Bounds on ground-state correlations in the t–J model on the three-leg ladder at n = 5/9

Spin-½ electrons move on an infinite one-dimensional lattice with sites A, B and C in each cell, and the operators c are projected so that no site is doubly occupied. Each cell's bonds, with the far end's cell offset in brackets, are of three types:
  α (legs): A–A(1), C–C(1), with t = 1, J = 0.5
  β (legs): B–B(1), with t = 1, J = 0.5
  γ (rungs): A–B, B–C, with t = 1.5, J = 1.12
Coordination numbers are 3 for A and C, and 4 for B.

  H = Σ_bonds [−t T_ij + J(S_i·S_j − (1/4) n_i n_j)],

with T_ij = Σ_σ (c†_iσ c_jσ + h.c.), n_i = n_i↑ + n_i↓ and S_i the spin at i. There are n = 5/9 electrons per site, or 5/3 per cell, and e is the ground-state energy per site. What can be proved about ⟨n(A0) n(A1)⟩ and ⟨n(B0)⟩ and about other local means, in any ground state averaged over the translations and point symmetries of H? Sites are named by position, so B1 is site B of cell 1.

Bounds and proved ranges are rounded outwards (lower ends down, upper ends up). Percentages and ratios come from the printed numbers.

Averaging also over spin rotations changes none of the means bounded here. The state's expectation values (moments) have the given density, and obey four more kinds of constraint. Minimizing and maximizing a mean over all symmetric moments that do so is a semidefinite program, whose dual certifies the range.

Positivity: ⟨O†O⟩ ≥ 0 for every O on one bond, and for all linear combinations of the following. Operators are taken from windows: those of radius 0 to 6, counted in bonds, around the site A0 hold 1, 4, 9, 15, 21, 27 and 33 sites. The largest supplies c_i. That of radius 2 supplies S_i; n_i; c†_i c_j; c_i c_j; ñ_i c_j; S_i c_j; S_i S_j. Here a pair i, j is a bond; ñ_i = n_i − 2/3. Adjoints and all spin components are included. These involve 687 moments and give e ≥ −1.247.

Energy: a ground state lies below every trial state. Uncorrelated sites, filled at random, have energy −187/1944. A Fermi sea with one fixed spin direction on each site (a net spin of 0.28 per site) gives e ≤ −0.910. Matrix-product states of bond dimension 16, 40 and 100 give e ≤ −1.099, −1.126 and −1.134. So the moments' energy is held below −1.134.

Stationarity: ⟨[H, O]⟩ = 0 for every number-conserving O. A search among O of low degree gave seven independent equations with no new moments, raising the bound to −1.246. An example follows. We write S_ij = ½ c†_i σ c_j + h.c. (σ being the Pauli matrices).
O = Σ_σ c†_iσ c_jσ − h.c., with i = B0, j = A0, gives after merging equivalent terms
  −3⟨n(A0)⟩ + 3⟨n(B0)⟩ − 1.5⟨T(A0,C0)⟩ − 0.28⟨n(A0) T(B0,C0)⟩ + 0.75⟨n(B0) T(A0,C0)⟩ + 1.12⟨S(A0)·S(B0,C0)⟩ − 3⟨S(B0)·S(A0,C0)⟩ − ⟨n(A0) T(B0,A1)⟩ + 0.25⟨n(A1) T(A0,B0)⟩ + 4⟨S(A0)·S(B0,A1)⟩ − ⟨S(A1)·S(A0,B0)⟩ + ⟨n(B0) T(A0,B1)⟩ − 0.25⟨n(B1) T(A0,B0)⟩ − 4⟨S(B0)·S(A0,B1)⟩ + ⟨S(B1)·S(A0,B0)⟩ = 0.
Without stationarity, the moments found at the lowest and highest ⟨n(A0) n(A1)⟩ make it 1.01 and −1.07.

Stability: the state is a ground state of H − μN for some chemical potential μ, so ⟨O†[H − μN, O]⟩ ≥ 0. This is imposed for linear combinations of one-site operators from the window of radius 2. Since μ is unknown, they have to conserve N. For Hermitian O it is the sum rule ⟨[O, [H, O]]⟩ ≥ 0:
  O = n(A0) gives 1.5⟨T(A0,B0)⟩ + 2⟨T(A0,A1)⟩ ≥ 0;
  O = Sᶻ(A0) gives 0.375⟨T(A0,B0)⟩ − (56/75)⟨S(A0)·S(B0)⟩ + 0.5⟨T(A0,A1)⟩ − (2/3)⟨S(A0)·S(A1)⟩ ≥ 0.

The table has the proved ranges as constraints are added, and then as some are weakened again.
constraints | ⟨n(A0) n(A1)⟩ | ⟨n(B0)⟩ | seconds
single bonds and energy | 0.000 to 0.736 | 0.108 to 0.975 | <0.1
positivity and energy | 0.067 to 0.457 | 0.306 to 0.818 | 2
+ stationarity | 0.091 to 0.422 | 0.407 to 0.740 | 2
+ stability | 0.091 to 0.422 | 0.407 to 0.740 | 2
all four, with the mean-field ceiling −0.910 | 0.022 to 0.552 | 0.277 to 0.882 | 2
no energy ceiling | 0.000 to 0.727 | 0.073 to 0.970 | 2
no energy ceiling and no stability | 0.000 to 0.727 | 0.073 to 0.970 | 2
For ⟨n(A0) n(A1)⟩, stationarity narrows the range by 15%. With no ceiling it is 2.2 times as wide. For ⟨n(B0)⟩, stationarity narrows the range by 35%. With no ceiling it is 2.7 times as wide.

With all constraints, the proved ranges are these, beside uncertified values.
mean | bonds apart | proved range | best trial state | mean field
⟨n(B0)⟩ | 0 | 0.407 to 0.740 | 0.561 | 0.562
⟨n(A0)⟩ | 0 | 0.463 to 0.630 | 0.553 | 0.552
⟨T(A0,A1)⟩ | 1 | 0.195 to 0.673 | 0.440 | 0.376
⟨T(B0,B1)⟩ | 1 | −0.066 to 0.655 | 0.332 | 0.120
⟨T(A0,B0)⟩ | 1 | 0.235 to 0.708 | 0.547 | 0.620
⟨T(A0,C0)⟩ | 2 | −0.521 to 0.723 | 0.167 | 0.019
⟨S(B0)·S(B1)⟩ | 1 | −0.290 to 0.121 | −0.033 | 0.078
⟨S(A0)·S(A1)⟩ | 1 | −0.225 to 0.079 | −0.056 | 0.067
⟨S(A0)·S(B0)⟩ | 1 | −0.224 to 0.049 | −0.105 | 0.054
⟨S(A0)·S(B1)⟩ | 2 | −0.265 to 0.204 | −0.032 | 0.077
⟨S(B0)·S(B2)⟩ | 2 | −0.429 to 0.250 | −0.003 | 0.078
⟨n(A0) n(A1)⟩ | 1 | 0.091 to 0.422 | 0.264 | 0.270
⟨n(A0) n(B0)⟩ | 1 | 0.133 to 0.383 | 0.251 | 0.214
⟨n(B0) n(B1)⟩ | 1 | 0.065 to 0.589 | 0.292 | 0.312
⟨n(A0) n(C0)⟩ | 2 | 0.102 to 0.490 | 0.294 | 0.305
⟨n(A0) n(A2)⟩ | 2 | 0.116 to 0.489 | 0.302 | 0.305

The sign of the spin correlation is left open for ⟨S(B0)·S(B1)⟩, ⟨S(A0)·S(A1)⟩, ⟨S(A0)·S(B0)⟩, ⟨S(A0)·S(B1)⟩ and ⟨S(B0)·S(B2)⟩. The ranges exclude the mean-field value of ⟨S(A0)·S(B0)⟩. The energy itself is known to 11% of the 1.038 gained over the uncorrelated sites: −1.246 ≤ e ≤ −1.134.